Local energies for two electrons on a graph of six sites and twelve bonds

The bonds ⟨ij⟩ are 1–2, 1–3, 1–4, 1–5, 2–5, 2–6, 3–4, 3–5, 3–6, 4–5, 4–6, 5–6. An up and a down electron hop with amplitude −t, and have energy U on the same site and V on bonded sites. Enclose the lowest eigenvalue E₀ for
  (a) t = 1; U = 4; V = 3
  (b) t = 2 on 3–4, 3–5, 4–5, 3 on 1–3, 1–4, 3–6, 4–6 and 1 elsewhere; U = −4; V = −1

Bounds are rounded outwards (lower ones down, upper ones up). Percentages come from the rounded numbers as printed.

(a) Let ψ depend on the particles' sites, in the order named. No off-diagonal element is positive, so by Perron–Frobenius some ground state is nonnegative and has every symmetry. Up to the site permutations (1 6) and (3 4), and exchanging the electrons, the amplitudes (with their weights) are ψ₁ on [1,1] (2), ψ₂ on [1,2] (4), ψ₃ on [1,3] (8), ψ₄ on [1,5] (4), ψ₅ on [1,6] (2), ψ₆ on [2,2] (1), ψ₇ on [2,3] (4), ψ₈ on [2,5] (2), ψ₉ on [3,3] (2), ψ₁₀ on [3,4] (2), ψ₁₁ on [3,5] (4), ψ₁₂ on [5,5] (1). The weight w counts the configurations that share an amplitude. H is symmetric for the squared norm Σ wψ², and ⟨H⟩ = Σ wψ(Hψ)/Σ wψ². On the amplitudes, H acts as
  (Hψ)₁ = 4ψ₁ − 2ψ₂ − 4ψ₃ − 2ψ₄
  (Hψ)₂ = −ψ₁ + 3ψ₂ − ψ₄ − ψ₅ − ψ₆ − 2ψ₇ − ψ₈
  (Hψ)₃ = −ψ₁ + 2ψ₃ − ψ₄ − ψ₅ − ψ₇ − ψ₉ − ψ₁₀ − ψ₁₁
  (Hψ)₄ = −ψ₁ − ψ₂ − 2ψ₃ + 3ψ₄ − ψ₅ − ψ₈ − 2ψ₁₁ − ψ₁₂
  (Hψ)₅ = −2ψ₂ − 4ψ₃ − 2ψ₄
  (Hψ)₆ = −4ψ₂ + 4ψ₆ − 2ψ₈
  (Hψ)₇ = −2ψ₂ − 2ψ₃ − ψ₇ − ψ₈ − ψ₁₁
  (Hψ)₈ = −2ψ₂ − 2ψ₄ − ψ₆ − 2ψ₇ + 3ψ₈ − ψ₁₂
  (Hψ)₉ = −4ψ₃ + 4ψ₉ − 2ψ₁₀ − 2ψ₁₁
  (Hψ)₁₀ = −4ψ₃ − 2ψ₉ + 3ψ₁₀ − 2ψ₁₁
  (Hψ)₁₁ = −2ψ₃ − 2ψ₄ − ψ₇ − ψ₉ − ψ₁₀ + 2ψ₁₁ − ψ₁₂
  (Hψ)₁₂ = −4ψ₄ − 2ψ₈ − 4ψ₁₁ + 4ψ₁₂
The row sums are −4, −4, −5, −6, −8, −2, −7, −5, −4, −5, −6, −6, so E₀ ≥ −8 (Gershgorin).

For any positive ψ, the lowest level is a weighted average of the entry-by-entry ratios Hψ/ψ, as the overlap of ψ with that nonnegative ground state shows. So the least ratio is a lower bound (Barta), while ⟨H⟩ is an upper bound. ψ = (4, 4, 4, 5, 6, 3, 5, 4, 4, 4, 5, 5) gives Hψ = (−18, −20, −25, −26, −34, −12, −30, −24, −18, −22, −26, −28), with ratios of about −4.5, −5, −6.25, −5.2, −5.67, −4, −6, −6, −4.5, −5.5, −5.2, −5.6. The least gives E₀ ≥ −25/4 = −6.25, and ⟨H⟩ = (−144 − 320 − 800 − 520 − 408 − 36 − 600 − 192 − 144 − 176 − 520 − 140)/(32 + 64 + 128 + 100 + 72 + 9 + 100 + 32 + 32 + 32 + 100 + 25) = −2000/363 ≤ −5.5096.

ψ = (11, 12, 13, 15, 19, 8, 17, 13, 11, 12, 15, 16) gives Hψ = (−62, −64, −74, −82, −106, −42, −95, −73, −62, −68, −82, −82), with ratios of about −5.64, −5.33, −5.69, −5.47, −5.58, −5.25, −5.59, −5.62, −5.64, −5.67, −5.47, −5.125. The least gives E₀ ≥ −74/13 ≥ −5.6924, and ⟨H⟩ = (−1364 − 3072 − 7696 − 4920 − 4028 − 336 − 6460 − 1898 − 1364 − 1632 − 4920 − 1312)/(242 + 576 + 1352 + 900 + 722 + 64 + 1156 + 338 + 242 + 288 + 900 + 256) ≤ −5.5432.

Hence −5.6924 ≤ E₀ ≤ −5.5432, a gap of 2.7% of the trial energy's depth below the best unsymmetrized configuration (at 0). Numerically (uncertified) E₀ ≈ −5.5460, so the lower bound has 98% of the slack.

(b) Now
  (Hψ)₁ = −4ψ₁ − 2ψ₂ − 12ψ₃ − 2ψ₄
  (Hψ)₂ = −ψ₁ − ψ₂ − ψ₄ − ψ₅ − ψ₆ − 6ψ₇ − ψ₈
  (Hψ)₃ = −3ψ₁ − 3ψ₃ − 2ψ₄ − 3ψ₅ − ψ₇ − 3ψ₉ − 3ψ₁₀ − ψ₁₁
  (Hψ)₄ = −ψ₁ − ψ₂ − 4ψ₃ − ψ₄ − ψ₅ − ψ₈ − 6ψ₁₁ − ψ₁₂
  (Hψ)₅ = −2ψ₂ − 12ψ₃ − 2ψ₄
  (Hψ)₆ = −4ψ₂ − 4ψ₆ − 2ψ₈
  (Hψ)₇ = −6ψ₂ − 2ψ₃ − 2ψ₇ − 2ψ₈ − ψ₁₁
  (Hψ)₈ = −2ψ₂ − 2ψ₄ − ψ₆ − 4ψ₇ − ψ₈ − ψ₁₂
  (Hψ)₉ = −12ψ₃ − 4ψ₉ − 4ψ₁₀ − 4ψ₁₁
  (Hψ)₁₀ = −12ψ₃ − 4ψ₉ − ψ₁₀ − 4ψ₁₁
  (Hψ)₁₁ = −2ψ₃ − 6ψ₄ − ψ₇ − 2ψ₉ − 2ψ₁₀ − 3ψ₁₁ − 2ψ₁₂
  (Hψ)₁₂ = −4ψ₄ − 2ψ₈ − 8ψ₁₁ − 4ψ₁₂
The row sums are −20, −12, −19, −16, −16, −10, −13, −11, −24, −21, −18, −18, so E₀ ≥ −24.

ψ = (4, 2, 4, 3, 3, 1, 2, 2, 6, 5, 4, 4) gives Hψ = (−74, −27, −78, −58, −58, −16, −32, −25, −108, −93, −70, −64), with ratios of about −18.5, −13.5, −19.5, −19.33, −19.33, −16, −16, −12.5, −18, −18.6, −17.5, −16. The least gives E₀ ≥ −39/2 = −19.5, and ⟨H⟩ = (−592 − 216 − 2496 − 696 − 348 − 16 − 256 − 100 − 1296 − 930 − 1120 − 256)/(32 + 16 + 128 + 36 + 18 + 1 + 16 + 8 + 72 + 50 + 64 + 16) = −8322/457 ≤ −18.2100.

ψ = (13, 4, 13, 9, 10, 2, 4, 3, 18, 16, 11, 9) gives Hψ = (−234, −65, −243, −166, −182, −30, −75, −56, −336, −288, −203, −166), with ratios of about −18, −16.25, −18.69, −18.44, −18.2, −15, −18.75, −18.67, −18.67, −18, −18.45, −18.44. The least gives E₀ ≥ −75/4 = −18.75, and ⟨H⟩ = (−6084 − 1040 − 25272 − 5976 − 3640 − 60 − 1200 − 336 − 12096 − 9216 − 8932 − 1494)/(338 + 64 + 1352 + 324 + 200 + 4 + 64 + 18 + 648 + 512 + 484 + 81) ≤ −18.4265.

Hence −18.75 ≤ E₀ ≤ −18.4265, a gap of 2.2% of the trial energy's depth below the best unsymmetrized configuration (at −4). Numerically E₀ ≈ −18.4363, so the lower bound has 97% of the slack.